# A lower bound for every wave function made of electron pairs in fixed orbitals: two C–C π bonds and one C–H σ bond of phenylacetylene

Phenylacetylene (C₈H₆, SMILES C#Cc1ccccc1, with its heavy atoms numbered from the left). It lies in the yz plane. Bond lengths in Å: C1–C2 1.20; C1–H9 1.05. We keep 6 electrons in 6 localized RHF/6-31G orbitals, and freeze the other 48. Filled in the mean field: 1 = σ(C1–H9), 2 = πy(C1–C2), 3 = πx(C1–C2). Empty: 4 = πy*(C1–C2), 5 = πx*(C1–C2), 6 = σ*(C1–H9). Only h_pp and the Coulomb and exchange integrals are kept, as no others matter below.

H = Σ h_pq E_pq + ½ Σ (pq|rs) (E_pq E_rs − δ_qr E_ps), where E_pq = a†_p↑ a_q↑ + a†_p↓ a_q↓. It is defined by these rounded integrals, in units of 10 millihartree, with h_pq = h_qp and (pq|rs) = (qp|rs) = (rs|pq). Any others are zero.
h11 = −291, h22 = −247, h33 = −245, h44 = −217, h55 = −212, h66 = −190
(11|11) = 70, (11|22) = 38, (11|33) = 38, (11|44) = 41, (11|55) = 40, (11|66) = 67, (22|22) = 48, (22|33) = 43, (22|44) = 49, (22|55) = 45, (22|66) = 37, (33|33) = 47, (33|44) = 45, (33|55) = 48, (33|66) = 36, (44|44) = 52, (44|55) = 48, (44|66) = 40, (55|55) = 51, (55|66) = 39, (66|66) = 69
(12|12) = 2, (13|13) = 2, (14|14) = 4, (15|15) = 3, (16|16) = 16, (23|23) = 2, (24|24) = 14, (25|25) = 1, (26|26) = 1, (34|34) = 1, (35|35) = 13, (36|36) = 1, (45|45) = 2, (46|46) = 2, (56|56) = 2

Proved bounds are rounded outwards, the gaps between them come from the printed numbers, and a number after “at most” is rounded up. Means, estimates and other approximate numbers below are rounded one at a time, so a list of them can miss its exact total in the last digit, and one that shows as zero may just be small.

Let E be the lowest energy of 6 electrons among states in which each of these orbitals is either empty or doubly occupied (seniority zero). They include perfect pairing, the antisymmetrized geminal power and pair coupled cluster in these orbitals, so a lower bound on E limits the expectation value of H in any of those wave functions.

## Pairs as hard-core bosons

Let b_p = a_p↓ a_p↑ and N_p = b_p†b_p, which is 0 or 1. The b of different orbitals commute, and b_p b_p† = 1 − N_p. On these states
H = Σ_p (2 h_pp + (pp|pp)) N_p + Σ_{p<q} (4 (pp|qq) − 2 K_pq) N_p N_q + Σ_{p<q} K_pq (b_p†b_q + b_q†b_p),
with K_pq = (pq|pq). Count departures from the mean-field state Φ by x_i = 1 − N_i for its filled orbitals and x_a = N_a for its empty ones. Then the first two sums are
D = −937 + 216 x1 + 130 x2 + 127 x3 + 120 x4 + 125 x5 + 213 x6 + 148 x1x2 + 148 x1x3 − 156 x1x4 − 154 x1x5 − 236 x1x6 + 168 x2x3 − 168 x2x4 − 178 x2x5 − 146 x2x6 − 178 x3x4 − 166 x3x5 − 142 x3x6 + 188 x4x5 + 156 x4x6 + 152 x5x6

## A trial state

Moving a pair from i to a raises D by some Δ. If that were the only excitation, it would have the amplitude −t, with t = K/(Δ/2 + √(Δ²/4 + K²)), and would lower the energy by K t. These are the main ones.

| i → a | K | Δ | t | K t |
| --- | --- | --- | --- | --- |
| 1 → 4 | 4 | 180 | 0.022 | 0.09 |
| 1 → 5 | 3 | 187 | 0.016 | 0.05 |
| 1 → 6 | 16 | 193 | 0.0823 | 1.32 |
| 2 → 4 | 14 | 82 | 0.166 | 2.32 |
| 2 → 5 | 1 | 77 | 0.013 | 0.01 |
| 2 → 6 | 1 | 197 | 0.005 | 0.01 |
| 3 → 4 | 1 | 69 | 0.014 | 0.01 |
| 3 → 5 | 13 | 86 | 0.148 | 1.92 |
| 3 → 6 | 1 | 198 | 0.005 | 0.01 |

Tuning the amplitudes numerically for the lowest energy gives
ψ = exp(−0.02 b4†b1 − 0.01 b5†b1 − 0.08 b6†b1 − 0.17 b4†b2 − 0.15 b5†b3) Φ.
Summing exactly over its 12 configurations gives ⟨x⟩ ≈ (0.007, 0.028, 0.022, 0.028, 0.022, 0.006). D has the mean −931.49 and the hops −11.16, both rounded up, so E ≤ −942.65.

## A nearly linear bound on D

The squares will need a positive multiple of each x, so first get rid of most of D's products. They are large, but they are nearly those of the square of the total charge. With y_i = −x_i and y_a = x_a, the sum Σ y is zero, so we may subtract (Σ λ_p y_p)(Σ y). That takes λ_p + λ_q from the coefficient of each y_p y_q, and λ_p from that of x_p, as x² = x. If every y_p y_q had the same coefficient, taking each λ to be half of it would remove them all. In general we tune the λ numerically for the best final bound, together with the bounds on the products that remain. That tuning allows the square of any combination of the b, or of the b†, and not only the simpler squares in the next section. Tuning the λ, with general squares and nothing rounded, reaches a lower bound of about −942.69 (computed, not proved). With
λ = (62, 86, 82, 96, 92, 60),
D = −937 + 154 x1 + 44 x2 + 45 x3 + 24 x4 + 33 x5 + 153 x6 + 4 x1x3 + 2 x1x4 − 114 x1x6 + 14 x2x4 + 8 x3x5
Keep each positive product k_ia x_i x_a whose filled and empty orbitals are joined by a hop, and drop the other positive products. Bound each negative one by its own x, using x_p (1 − x_q) ≥ 0:
−114 x1x6 ≥ −114 x6
That leaves
D ≥ −937 + 154 x1 + 44 x2 + 45 x3 + 24 x4 + 33 x5 + 39 x6 + 2 x1x4 + 14 x2x4 + 8 x3x5

## Squares that vanish to first order

To first order in its amplitudes, a state like ψ is annihilated by B_i = b_i† + Σ_a t_ia b_a† and by B_a = b_a + Σ_i t_ia b_i. Subtract Σ z_p B_p†B_p from H. Subtract the square of b_i†b_a + t_ia too, with the weight k_ia, which uses up a kept product and costs k_ia t_ia². That removes the hop between i and a exactly if t_ia = K_ia/(z_i + z_a + k_ia). The squares of the B also contain z_p x_p + r_p (1 − x_p), where r_p = Σ_q z_q t_pq², which we round up, and the r are what lowers the bound. A hop c between two filled or two empty orbitals becomes a square when |c| (x_p + x_q) is added, so that is taken from the x too. The z should be as large as all this allows. Subtracting μ Σ y trades the filled orbitals' coefficients against the empty ones'. The numerically tuned value μ = −10 leaves room for
z = (140.6, 31.4, 32.3, 31.6, 40.3, 46.6)
B1 = b1† + (4/174.2) b4† + (3/180.9) b5† + (16/187.2) b6†
B2 = b2† + (14/77) b4† + (1/71.7) b5† + (1/78) b6†
B3 = b3† + (1/63.9) b4† + (13/80.6) b5† + (1/78.9) b6†
B4 = b4 + (4/174.2) b1 + (14/77) b2 + (1/63.9) b3
B5 = b5 + (3/180.9) b1 + (1/71.7) b2 + (13/80.6) b3
B6 = b6 + (16/187.2) b1 + (1/78) b2 + (1/78.9) b3

The squares' cross terms also change the hops between two filled or two empty orbitals, to c = K_pq − Σ_s z_s t_ps t_qs. The table below adds up their unrounded sizes for each orbital, and rounds up. The c are about
1.81 for 1–2, 1.83 for 1–3, 1.81 for 2–3, 1.79 for 4–5, 1.64 for 4–6, 1.73 for 5–6

| orbital | coefficient of x, with μ | z | r | sizes of its leftover hops | what is left |
| --- | --- | --- | --- | --- | --- |
| 1 | 144 | 140.6 | 0.369 | 3.64 | 0.129 |
| 2 | 34 | 31.4 | 1.061 | 3.62 | 0.041 |
| 3 | 35 | 32.3 | 1.064 | 3.65 | 0.114 |
| 4 | 34 | 31.6 | 1.121 | 3.43 | 0.091 |
| 5 | 43 | 40.3 | 0.886 | 3.52 | 0.066 |
| 6 | 49 | 46.6 | 1.038 | 3.38 | 0.058 |

No leftover is negative. The terms k t² add up to at most 0.672. Hence E ≥ −937 − 0.369 − 1.061 − 1.064 − 1.121 − 0.886 − 1.038 − 0.672 = −943.211.

The lower bound is at most 0.57 below the upper bound. Evaluating each nonnegative part in ψ shows where that slack lies.

| part | slack |
| --- | --- |
| the squares for the filled orbitals | 0.05 |
| the squares for the empty orbitals | 0.05 |
| the squares for the leftover hops | 0.43 |
| the squares of the b_i†b_a + t | 0.02 |
| the products that were dropped or bounded | 0.00 |
| the leftover terms in x, and rounding | 0.01 |
| rounding of the total and of the rows above | 0.01 |

## Putting the other hops to work

A hop K between two filled or two empty orbitals was paid for by the plain square of b_p + b_q or its adjoint, which doesn't vanish on ψ. Use the square of B_p + B_q instead. It pays for part of the main hops as well, and should win back up to about K Σ_s (t_ps + t_qs)².

| hop | K | estimated gain |
| --- | --- | --- |
| 1–2 | 2 | 0.11 |
| 1–3 | 2 | 0.09 |
| 2–3 | 2 | 0.14 |
| 4–5 | 2 | 0.14 |
| 4–6 | 2 | 0.10 |
| 5–6 | 2 | 0.08 |

Do this for 1–2, 1–3, 2–3, 4–5, 4–6 and 5–6. So subtract Σ Z_pq B_p†B_q, where the matrix Z has z on its diagonal and these K off it, and is positive definite. The amplitudes must now solve Σ_j Z_ij t_ja + Σ_b t_ib Z_ba + k_ia t_ia = K_ia, and r_p = Σ t_pq Z_qs t_sp. With μ = −10, take
z = (144, 34.6, 35.6, 34.5, 43.4, 49.4)
B1 = b1† + 0.0192 b4† + 0.0133 b5† + 0.0823 b6†
B2 = b2† + 0.1677 b4† + 0.0042 b5† + 0.0057 b6†
B3 = b3† + 0.0045 b4† + 0.1488 b5† + 0.0061 b6†
B4 = b4 + 0.0192 b1 + 0.1677 b2 + 0.0045 b3
B5 = b5 + 0.0133 b1 + 0.0042 b2 + 0.1488 b3
B6 = b6 + 0.0823 b1 + 0.0057 b2 + 0.0061 b3

The squares' cross terms also change the hops between two filled or two empty orbitals, to c = K_pq − Z_pq − Σ t_ps Z_su t_uq. The table below adds up their unrounded sizes for each orbital, and rounds up. The c are about
−0.17 for 1–2, −0.15 for 1–3, −0.11 for 2–3, −0.15 for 4–5, −0.29 for 4–6, −0.22 for 5–6

| orbital | coefficient of x, with μ | z | r | sizes of its leftover hops | what is left |
| --- | --- | --- | --- | --- | --- |
| 1 | 144 | 144 | 0.367 | 0.32 | 0.047 |
| 2 | 34 | 34.6 | 0.98 | 0.28 | 0.1 |
| 3 | 35 | 35.6 | 0.97 | 0.26 | 0.11 |
| 4 | 34 | 34.5 | 1.044 | 0.44 | 0.104 |
| 5 | 43 | 43.4 | 0.825 | 0.37 | 0.055 |
| 6 | 49 | 49.4 | 0.982 | 0.52 | 0.062 |

No leftover is negative. Rounding the amplitudes leaves hops between filled and empty orbitals whose sizes add up to at most 0.017. The terms k t² add up to at most 0.572. Hence E ≥ −937 − 0.367 − 0.98 − 0.97 − 1.044 − 0.825 − 0.982 − 0.017 − 0.572 = −942.757.

The lower bound is at most 0.11 below the upper bound. Evaluating each nonnegative part in ψ shows where that slack lies.

| part | slack |
| --- | --- |
| the squares for the filled orbitals | 0.01 |
| the squares for the empty orbitals | 0.01 |
| the squares for the leftover hops | 0.04 |
| the squares of the b_i†b_a + t | 0.02 |
| the products that were dropped or bounded | 0.00 |
| the leftover terms in x, and rounding | 0.03 |

## Testing a natural-orbital functional

Piris's functional PNOF7 prescribes the means of x_p x_q and b_p†b_q directly, without a wave function. Pair the orbitals as 1–6, 2–4 and 3–5, and let φ_p = √(⟨x_p⟩(1 − ⟨x_p⟩)). The two orbitals of a pair are excited together, with ⟨b_i†b_a⟩ = −φ_i. Orbitals of different pairs are excited independently, and yet have ⟨b_p†b_q⟩ = −φ_p φ_q. With ⟨x⟩ = 0.009, 0.034 and 0.027 for the pairs, which is near its minimum, and 0 for any other orbital, its energy is about −943.37. That is below the bound, so no paired state has these means, and some part of the proof must be negative for them.

| part | value for PNOF7 |
| --- | --- |
| the squares for the filled orbitals | −0.41 |
| the squares for the empty orbitals | −0.36 |
| the squares for the leftover hops | 0.09 |
| the squares of the b_i†b_a + t | 0.03 |
| the products that were dropped or bounded | 0.00 |
| the leftover terms in x, and rounding | 0.04 |

## Result

So, rounding outwards, −942.76 ≤ E ≤ −942.65 is proved for this Hamiltonian. The window is 0.11 wide (about 1.1 millihartree), against the 5.65 by which the upper bound lies below the mean-field determinant. Diagonalizing in floating point gives E ≈ −942.67, which isn't part of the proof.

# The same method for two C–C π bonds and one C–H σ bond of phenylacetylene with its C1–C2 bond stretched to 1.35 Å

Phenylacetylene (C₈H₆, SMILES C#Cc1ccccc1, with its heavy atoms numbered from the left), with its C1–C2 bond stretched from 1.20 to 1.35 Å. It lies in the yz plane. Bond lengths in Å: C1–H9 1.05. We keep 6 electrons in 6 localized RHF/6-31G orbitals, and freeze the other 48. Filled in the mean field: 1 = σ(C1–H9), 2 = πy(C1–C2), 3 = πx(C1–C2). Empty: 4 = πy*(C1–C2), 5 = πx*(C1–C2), 6 = σ*(C1–H9). Only h_pp and the Coulomb and exchange integrals are kept, as no others matter below.

H = Σ h_pq E_pq + ½ Σ (pq|rs) (E_pq E_rs − δ_qr E_ps), where E_pq = a†_p↑ a_q↑ + a†_p↓ a_q↓. It is defined by these rounded integrals, in units of 10 millihartree, with h_pq = h_qp and (pq|rs) = (qp|rs) = (rs|pq). Any others are zero.
h11 = −288, h22 = −234, h33 = −231, h44 = −213, h55 = −206, h66 = −187
(11|11) = 70, (11|22) = 37, (11|33) = 37, (11|44) = 40, (11|55) = 39, (11|66) = 66, (22|22) = 45, (22|33) = 41, (22|44) = 47, (22|55) = 43, (22|66) = 35, (33|33) = 44, (33|44) = 43, (33|55) = 45, (33|66) = 35, (44|44) = 51, (44|55) = 46, (44|66) = 38, (55|55) = 49, (55|66) = 37, (66|66) = 68
(12|12) = 2, (13|13) = 2, (14|14) = 4, (15|15) = 3, (16|16) = 16, (23|23) = 2, (24|24) = 14, (25|25) = 1, (26|26) = 1, (34|34) = 1, (35|35) = 13, (36|36) = 1, (45|45) = 2, (46|46) = 2, (56|56) = 2

Let E be the lowest energy of 6 electrons among states in which each of these orbitals is either empty or doubly occupied (seniority zero).

## Pairs as hard-core bosons

On these states
H = Σ_p (2 h_pp + (pp|pp)) N_p + Σ_{p<q} (4 (pp|qq) − 2 K_pq) N_p N_q + Σ_{p<q} K_pq (b_p†b_q + b_q†b_p),
with K_pq = (pq|pq). Count departures from the mean-field state Φ by x_i = 1 − N_i for its filled orbitals and x_a = N_a for its empty ones. Then the first two sums are
D = −899 + 218 x1 + 119 x2 + 114 x3 + 107 x4 + 111 x5 + 202 x6 + 144 x1x2 + 144 x1x3 − 152 x1x4 − 150 x1x5 − 232 x1x6 + 160 x2x3 − 160 x2x4 − 170 x2x5 − 138 x2x6 − 170 x3x4 − 154 x3x5 − 138 x3x6 + 180 x4x5 + 148 x4x6 + 144 x5x6

## A trial state

| i → a | K | Δ | t | K t |
| --- | --- | --- | --- | --- |
| 1 → 4 | 4 | 173 | 0.023 | 0.09 |
| 1 → 5 | 3 | 179 | 0.017 | 0.05 |
| 1 → 6 | 16 | 188 | 0.0845 | 1.35 |
| 2 → 4 | 14 | 66 | 0.2033 | 2.85 |
| 2 → 5 | 1 | 60 | 0.017 | 0.02 |
| 2 → 6 | 1 | 183 | 0.005 | 0.01 |
| 3 → 4 | 1 | 51 | 0.020 | 0.02 |
| 3 → 5 | 13 | 71 | 0.17734 | 2.31 |
| 3 → 6 | 1 | 178 | 0.006 | 0.01 |

Tuning the amplitudes numerically for the lowest energy gives
ψ = exp(−0.02 b4†b1 − 0.01 b5†b1 − 0.08 b6†b1 − 0.2 b4†b2 − 0.18 b5†b3) Φ.
Summing exactly over its 12 configurations gives ⟨x⟩ ≈ (0.007, 0.038, 0.031, 0.039, 0.031, 0.006). D has the mean −892.955 and the hops −12.637, both rounded up, so E ≤ −905.59.

## A nearly linear bound on D

With y_i = −x_i and y_a = x_a, the sum Σ y is zero, so we may subtract (Σ λ_p y_p)(Σ y). Tuning the λ, with general squares and nothing rounded, reaches a lower bound of about −905.67 (computed, not proved). With
λ = (64, 80, 80, 90, 90, 58),
D = −899 + 154 x1 + 39 x2 + 34 x3 + 17 x4 + 21 x5 + 144 x6 + 2 x1x4 + 4 x1x5 − 110 x1x6 + 10 x2x4 + 16 x3x5 − 4 x5x6
Keep each positive product k_ia x_i x_a whose filled and empty orbitals are joined by a hop, and drop the other positive products. Bound each negative one by its own x, using x_p (1 − x_q) ≥ 0:
−110 x1x6 ≥ −110 x6, −4 x5x6 ≥ −4 x6
That leaves
D ≥ −899 + 154 x1 + 39 x2 + 34 x3 + 17 x4 + 21 x5 + 30 x6 + 2 x1x4 + 4 x1x5 + 10 x2x4 + 16 x3x5

## Squares that vanish to first order

Subtract Σ z_p B_p†B_p from H. Subtract the square of b_i†b_a + t_ia too, with the weight k_ia, which uses up a kept product and costs k_ia t_ia². That removes the hop between i and a exactly if t_ia = K_ia/(z_i + z_a + k_ia). The numerically tuned value μ = −8 leaves room for
z = (142.6, 28.5, 23.3, 23.2, 26.5, 35.8)
B1 = b1† + (4/167.8) b4† + (3/173.1) b5† + (16/178.4) b6†
B2 = b2† + (14/61.7) b4† + (1/55) b5† + (1/64.3) b6†
B3 = b3† + (1/46.5) b4† + (13/65.8) b5† + (1/59.1) b6†
B4 = b4 + (4/167.8) b1 + (14/61.7) b2 + (1/46.5) b3
B5 = b5 + (3/173.1) b1 + (1/55) b2 + (13/65.8) b3
B6 = b6 + (16/178.4) b1 + (1/64.3) b2 + (1/59.1) b3

The squares' cross terms also change the hops between two filled or two empty orbitals, to c = K_pq − Σ_s z_s t_ps t_qs. The table below adds up their unrounded sizes for each orbital, and rounds up. The c are about
1.82 for 1–2, 1.84 for 1–3, 1.78 for 2–3, 1.72 for 4–5, 1.59 for 4–6, 1.69 for 5–6

| orbital | coefficient of x, with μ | z | r | sizes of its leftover hops | what is left |
| --- | --- | --- | --- | --- | --- |
| 1 | 146 | 142.6 | 0.31 | 3.66 | 0.05 |
| 2 | 31 | 28.5 | 1.212 | 3.6 | 0.112 |
| 3 | 26 | 23.3 | 1.056 | 3.63 | 0.126 |
| 4 | 25 | 23.2 | 1.56 | 3.32 | 0.04 |
| 5 | 29 | 26.5 | 0.962 | 3.42 | 0.042 |
| 6 | 38 | 35.8 | 1.161 | 3.28 | 0.081 |

No leftover is negative. The terms k t² add up to at most 1.142. Hence E ≥ −899 − 0.31 − 1.212 − 1.056 − 1.56 − 0.962 − 1.161 − 1.142 = −906.403.

The lower bound is at most 0.82 below the upper bound.

| part | slack |
| --- | --- |
| the squares for the filled orbitals | 0.09 |
| the squares for the empty orbitals | 0.07 |
| the squares for the leftover hops | 0.56 |
| the squares of the b_i†b_a + t | 0.05 |
| the products that were dropped or bounded | 0.02 |
| the leftover terms in x, and rounding | 0.02 |
| rounding of the total and of the rows above | 0.01 |

## Putting the other hops to work

A hop K between two filled or two empty orbitals was paid for by the plain square of b_p + b_q or its adjoint, which doesn't vanish on ψ. Use the square of B_p + B_q instead.

| hop | K | estimated gain |
| --- | --- | --- |
| 1–2 | 2 | 0.15 |
| 1–3 | 2 | 0.12 |
| 2–3 | 2 | 0.22 |
| 4–5 | 2 | 0.22 |
| 4–6 | 2 | 0.15 |
| 5–6 | 2 | 0.12 |

Do this for 1–2, 1–3, 2–3, 4–5, 4–6 and 5–6. So subtract Σ Z_pq B_p†B_q, where the matrix Z has z on its diagonal and these K off it, and is positive definite. The amplitudes must now solve Σ_j Z_ij t_ja + Σ_b t_ib Z_ba + k_ia t_ia = K_ia, and r_p = Σ t_pq Z_qs t_sp. With μ = −8, take
z = (145.9, 31.7, 26.6, 25.9, 29.4, 38.5)
B1 = b1† + 0.0195 b4† + 0.0135 b5† + 0.0863 b6†
B2 = b2† + 0.2062 b4† + 0.0031 b5† + 0.0056 b6†
B3 = b3† + 0.0033 b4† + 0.1798 b5† + 0.0069 b6†
B4 = b4 + 0.0195 b1 + 0.2062 b2 + 0.0033 b3
B5 = b5 + 0.0135 b1 + 0.0031 b2 + 0.1798 b3
B6 = b6 + 0.0863 b1 + 0.0056 b2 + 0.0069 b3

The squares' cross terms also change the hops between two filled or two empty orbitals, to c = K_pq − Z_pq − Σ t_ps Z_su t_uq. The table below adds up their unrounded sizes for each orbital, and rounds up. The c are about
−0.17 for 1–2, −0.14 for 1–3, −0.11 for 2–3, −0.16 for 4–5, −0.32 for 4–6, −0.24 for 5–6

| orbital | coefficient of x, with μ | z | r | sizes of its leftover hops | what is left |
| --- | --- | --- | --- | --- | --- |
| 1 | 146 | 145.9 | 0.315 | 0.31 | 0.105 |
| 2 | 31 | 31.7 | 1.11 | 0.29 | 0.12 |
| 3 | 26 | 26.6 | 0.96 | 0.25 | 0.11 |
| 4 | 25 | 25.9 | 1.423 | 0.49 | 0.033 |
| 5 | 29 | 29.4 | 0.899 | 0.4 | 0.099 |
| 6 | 38 | 38.5 | 1.094 | 0.56 | 0.034 |

No leftover is negative. Rounding the amplitudes leaves hops between filled and empty orbitals whose sizes add up to at most 0.023. The terms k t² add up to at most 0.944. Hence E ≥ −899 − 0.315 − 1.11 − 0.96 − 1.423 − 0.899 − 1.094 − 0.023 − 0.944 = −905.768.

The lower bound is at most 0.18 below the upper bound.

| part | slack |
| --- | --- |
| the squares for the filled orbitals | 0.01 |
| the squares for the empty orbitals | 0.01 |
| the squares for the leftover hops | 0.05 |
| the squares of the b_i†b_a + t | 0.03 |
| the products that were dropped or bounded | 0.02 |
| the leftover terms in x, and rounding | 0.04 |
| rounding of the total and of the rows above | 0.02 |

## Testing a natural-orbital functional

Piris's functional PNOF7 prescribes the means of x_p x_q and b_p†b_q directly, without a wave function. Pair the orbitals as 1–6, 2–4 and 3–5, and let φ_p = √(⟨x_p⟩(1 − ⟨x_p⟩)). With ⟨x⟩ = 0.01, 0.051 and 0.04 for the pairs, which is near its minimum, and 0 for any other orbital, its energy is about −906.58. That is below the bound, so no paired state has these means, and some part of the proof must be negative for them.

| part | value for PNOF7 |
| --- | --- |
| the squares for the filled orbitals | −0.59 |
| the squares for the empty orbitals | −0.49 |
| the squares for the leftover hops | 0.13 |
| the squares of the b_i†b_a + t | 0.06 |
| the products that were dropped or bounded | 0.04 |
| the leftover terms in x, and rounding | 0.04 |

## Result

So, rounding outwards, −905.77 ≤ E ≤ −905.59 is proved for this Hamiltonian. The window is 0.18 wide (about 1.8 millihartree), against the 6.59 by which the upper bound lies below the mean-field determinant. Diagonalizing in floating point gives E ≈ −905.60, which isn't part of the proof.

# The same method for two C–C π bonds and one C–H σ bond of phenylacetylene with its C1–C2 bond stretched to 1.80 Å

Phenylacetylene (C₈H₆, SMILES C#Cc1ccccc1, with its heavy atoms numbered from the left), with its C1–C2 bond stretched from 1.20 to 1.80 Å. It lies in the yz plane. Bond lengths in Å: C1–H9 1.05. We keep 6 electrons in 6 localized RHF/6-31G orbitals, and freeze the other 48. Filled in the mean field: 1 = σ(C1–H9), 2 = πy(C1–C2), 3 = πx(C1–C2). Empty: 4 = πy*(C1–C2), 5 = πx*(C1–C2), 6 = σ*(C1–H9). Only h_pp and the Coulomb and exchange integrals are kept, as no others matter below.

H = Σ h_pq E_pq + ½ Σ (pq|rs) (E_pq E_rs − δ_qr E_ps), where E_pq = a†_p↑ a_q↑ + a†_p↓ a_q↓. It is defined by these rounded integrals, in units of 10 millihartree, with h_pq = h_qp and (pq|rs) = (qp|rs) = (rs|pq). Any others are zero.
h11 = −284, h22 = −210, h33 = −203, h44 = −199, h55 = −195, h66 = −179
(11|11) = 69, (11|22) = 36, (11|33) = 34, (11|44) = 36, (11|55) = 36, (11|66) = 64, (22|22) = 40, (22|33) = 36, (22|44) = 42, (22|55) = 38, (22|66) = 33, (33|33) = 38, (33|44) = 38, (33|55) = 40, (33|66) = 31, (44|44) = 46, (44|55) = 42, (44|66) = 34, (55|55) = 44, (55|66) = 34, (66|66) = 67
(12|12) = 3, (13|13) = 3, (14|14) = 3, (15|15) = 4, (16|16) = 15, (23|23) = 1, (24|24) = 15, (25|25) = 1, (26|26) = 1, (34|34) = 1, (35|35) = 14, (36|36) = 1, (45|45) = 2, (46|46) = 2, (56|56) = 2

Let E be the lowest energy of 6 electrons among states in which each of these orbitals is either empty or doubly occupied (seniority zero).

## Pairs as hard-core bosons

On these states
H = Σ_p (2 h_pp + (pp|pp)) N_p + Σ_{p<q} (4 (pp|qq) − 2 K_pq) N_p N_q + Σ_{p<q} K_pq (b_p†b_q + b_q†b_p),
with K_pq = (pq|pq). Count departures from the mean-field state Φ by x_i = 1 − N_i for its filled orbitals and x_a = N_a for its empty ones. Then the first two sums are
D = −837 + 231 x1 + 100 x2 + 96 x3 + 74 x4 + 72 x5 + 187 x6 + 138 x1x2 + 130 x1x3 − 138 x1x4 − 136 x1x5 − 226 x1x6 + 142 x2x3 − 138 x2x4 − 150 x2x5 − 130 x2x6 − 150 x3x4 − 132 x3x5 − 122 x3x6 + 164 x4x5 + 132 x4x6 + 132 x5x6

## A trial state

| i → a | K | Δ | t | K t |
| --- | --- | --- | --- | --- |
| 1 → 4 | 3 | 167 | 0.018 | 0.05 |
| 1 → 5 | 4 | 167 | 0.024 | 0.10 |
| 1 → 6 | 15 | 192 | 0.07765 | 1.16 |
| 2 → 4 | 15 | 36 | 0.362 | 5.43 |
| 2 → 5 | 1 | 22 | 0.045 | 0.05 |
| 2 → 6 | 1 | 157 | 0.006 | 0.01 |
| 3 → 4 | 1 | 20 | 0.050 | 0.05 |
| 3 → 5 | 14 | 36 | 0.343 | 4.80 |
| 3 → 6 | 1 | 161 | 0.006 | 0.01 |

Tuning the amplitudes numerically for the lowest energy gives
ψ = exp(−0.01 b4†b1 − 0.02 b5†b1 − 0.08 b6†b1 − 0.36 b4†b2 − 0.34 b5†b3) Φ.
Summing exactly over its 12 configurations gives ⟨x⟩ ≈ (0.007, 0.115, 0.104, 0.115, 0.104, 0.006). D has the mean −827.77 and the hops −20.60, both rounded up, so E ≤ −848.37.

## A nearly linear bound on D

With y_i = −x_i and y_a = x_a, the sum Σ y is zero, so we may subtract (Σ λ_p y_p)(Σ y). Tuning the λ, with general squares and nothing rounded, reaches a lower bound of about −848.91 (computed, not proved). With
λ = (59, 71, 71, 79, 79, 53),
D = −837 + 172 x1 + 29 x2 + 25 x3 − 5 x4 − 7 x5 + 134 x6 + 8 x1x2 + 2 x1x5 − 114 x1x6 + 12 x2x4 − 6 x2x6 + 18 x3x5 + 2 x3x6 + 6 x4x5
Keep each positive product k_ia x_i x_a whose filled and empty orbitals are joined by a hop, and drop the other positive products. Bound each negative one by its own x, using x_p (1 − x_q) ≥ 0:
−114 x1x6 ≥ −114 x6, −6 x2x6 ≥ −6 x6
That leaves
D ≥ −837 + 172 x1 + 29 x2 + 25 x3 − 5 x4 − 7 x5 + 14 x6 + 2 x1x5 + 12 x2x4 + 18 x3x5 + 2 x3x6

## Squares that vanish to first order

Subtract Σ z_p B_p†B_p from H. Subtract the square of b_i†b_a + t_ia too, with the weight k_ia, which uses up a kept product and costs k_ia t_ia². That removes the hop between i and a exactly if t_ia = K_ia/(z_i + z_a + k_ia). The numerically tuned value μ = −16 leaves room for
z = (150.4, 11.6, 7, 10.2, 7.3, 27.8)
B1 = b1† + (3/160.6) b4† + (4/159.7) b5† + (15/178.2) b6†
B2 = b2† + (15/33.8) b4† + (1/18.9) b5† + (1/39.4) b6†
B3 = b3† + (1/17.2) b4† + (14/32.3) b5† + (1/36.8) b6†
B4 = b4 + (3/160.6) b1 + (15/33.8) b2 + (1/17.2) b3
B5 = b5 + (4/159.7) b1 + (1/18.9) b2 + (14/32.3) b3
B6 = b6 + (15/178.2) b1 + (1/39.4) b2 + (1/36.8) b3

The squares' cross terms also change the hops between two filled or two empty orbitals, to c = K_pq − Σ_s z_s t_ps t_qs. The table below adds up their unrounded sizes for each orbital, and rounds up. The c are about
2.85 for 1–2, 2.85 for 1–3, 0.55 for 2–3, 1.48 for 4–5, 1.62 for 4–6, 1.58 for 5–6

| orbital | coefficient of x, with μ | z | r | sizes of its leftover hops | what is left |
| --- | --- | --- | --- | --- | --- |
| 1 | 156 | 150.4 | 0.206 | 5.7 | 0.106 |
| 2 | 13 | 11.6 | 2.048 | 3.4 | 0.048 |
| 3 | 9 | 7 | 1.427 | 3.4 | 0.027 |
| 4 | 11 | 10.2 | 2.361 | 3.11 | 0.051 |
| 5 | 9 | 7.3 | 1.442 | 3.07 | 0.072 |
| 6 | 30 | 27.8 | 1.079 | 3.21 | 0.069 |

No leftover is negative. The terms k t² add up to at most 5.748. Hence E ≥ −837 − 0.206 − 2.048 − 1.427 − 2.361 − 1.442 − 1.079 − 5.748 = −851.311.

The lower bound is at most 2.95 below the upper bound.

| part | slack |
| --- | --- |
| the squares for the filled orbitals | 0.21 |
| the squares for the empty orbitals | 0.21 |
| the squares for the leftover hops | 1.54 |
| the squares of the b_i†b_a + t | 0.84 |
| the products that were dropped or bounded | 0.11 |
| the leftover terms in x, and rounding | 0.03 |
| rounding of the total and of the rows above | 0.01 |

## Putting the other hops to work

A hop K between two filled or two empty orbitals was paid for by the plain square of b_p + b_q or its adjoint, which doesn't vanish on ψ. Use the square of B_p + B_q instead.

| hop | K | estimated gain |
| --- | --- | --- |
| 1–2 | 3 | 0.70 |
| 1–3 | 3 | 0.69 |
| 2–3 | 1 | 0.49 |
| 4–5 | 2 | 0.98 |
| 4–6 | 2 | 0.48 |
| 5–6 | 2 | 0.46 |

Do this for 1–2, 1–3, 2–3, 4–5, 4–6 and 5–6. So subtract Σ Z_pq B_p†B_q, where the matrix Z has z on its diagonal and these K off it, and is positive definite. The amplitudes must now solve Σ_j Z_ij t_ja + Σ_b t_ib Z_ba + k_ia t_ia = K_ia, and r_p = Σ t_pq Z_qs t_sp. With μ = −16, take
z = (155.9, 14.4, 9.9, 12.7, 9.9, 30.4)
B1 = b1† + 0.0099 b4† + 0.0163 b5† + 0.0802 b6†
B2 = b2† + 0.3834 b4† − 0.0076 b5† + 0.0002 b6†
B3 = b3† − 0.0068 b4† + 0.3696 b5† + 0.0008 b6†
B4 = b4 + 0.0099 b1 + 0.3834 b2 − 0.0068 b3
B5 = b5 + 0.0163 b1 − 0.0076 b2 + 0.3696 b3
B6 = b6 + 0.0802 b1 + 0.0002 b2 + 0.0008 b3

The squares' cross terms also change the hops between two filled or two empty orbitals, to c = K_pq − Z_pq − Σ t_ps Z_su t_uq. The table below adds up their unrounded sizes for each orbital, and rounds up. The c are about
−0.12 for 1–2, −0.13 for 1–3, −0.22 for 2–3, −0.13 for 4–5, −0.22 for 4–6, −0.29 for 5–6

| orbital | coefficient of x, with μ | z | r | sizes of its leftover hops | what is left |
| --- | --- | --- | --- | --- | --- |
| 1 | 156 | 155.9 | 0.209 | 0.25 | 0.059 |
| 2 | 13 | 14.4 | 1.857 | 0.35 | 0.107 |
| 3 | 9 | 9.9 | 1.345 | 0.35 | 0.095 |
| 4 | 11 | 12.7 | 2.15 | 0.35 | 0.1 |
| 5 | 9 | 9.9 | 1.425 | 0.43 | 0.095 |
| 6 | 30 | 30.4 | 1.004 | 0.51 | 0.094 |

No leftover is negative. Rounding the amplitudes leaves hops between filled and empty orbitals whose sizes add up to at most 0.018. The terms k t² add up to at most 4.224. Hence E ≥ −837 − 0.209 − 1.857 − 1.345 − 2.15 − 1.425 − 1.004 − 0.018 − 4.224 = −849.232.

The lower bound is at most 0.87 below the upper bound.

| part | slack |
| --- | --- |
| the squares for the filled orbitals | 0.02 |
| the squares for the empty orbitals | 0.02 |
| the squares for the leftover hops | 0.16 |
| the squares of the b_i†b_a + t | 0.48 |
| the products that were dropped or bounded | 0.11 |
| the leftover terms in x, and rounding | 0.07 |
| rounding of the total and of the rows above | 0.01 |

## Testing a natural-orbital functional

Piris's functional PNOF7 prescribes the means of x_p x_q and b_p†b_q directly, without a wave function. Pair the orbitals as 1–6, 2–4 and 3–5, and let φ_p = √(⟨x_p⟩(1 − ⟨x_p⟩)). With ⟨x⟩ = 0.012, 0.139 and 0.13 for the pairs, which is near its minimum, and 0 for any other orbital, its energy is about −850.53. That is below the bound, so no paired state has these means, and some part of the proof must be negative for them.

| part | value for PNOF7 |
| --- | --- |
| the squares for the filled orbitals | −1.21 |
| the squares for the empty orbitals | −1.27 |
| the squares for the leftover hops | 0.34 |
| the squares of the b_i†b_a + t | 0.58 |
| the products that were dropped or bounded | 0.18 |
| the leftover terms in x, and rounding | 0.08 |

## Result

So, rounding outwards, −849.24 ≤ E ≤ −848.37 is proved for this Hamiltonian. The window is 0.87 wide (about 8.7 millihartree), against the 11.37 by which the upper bound lies below the mean-field determinant. Diagonalizing in floating point gives E ≈ −848.39, which isn't part of the proof.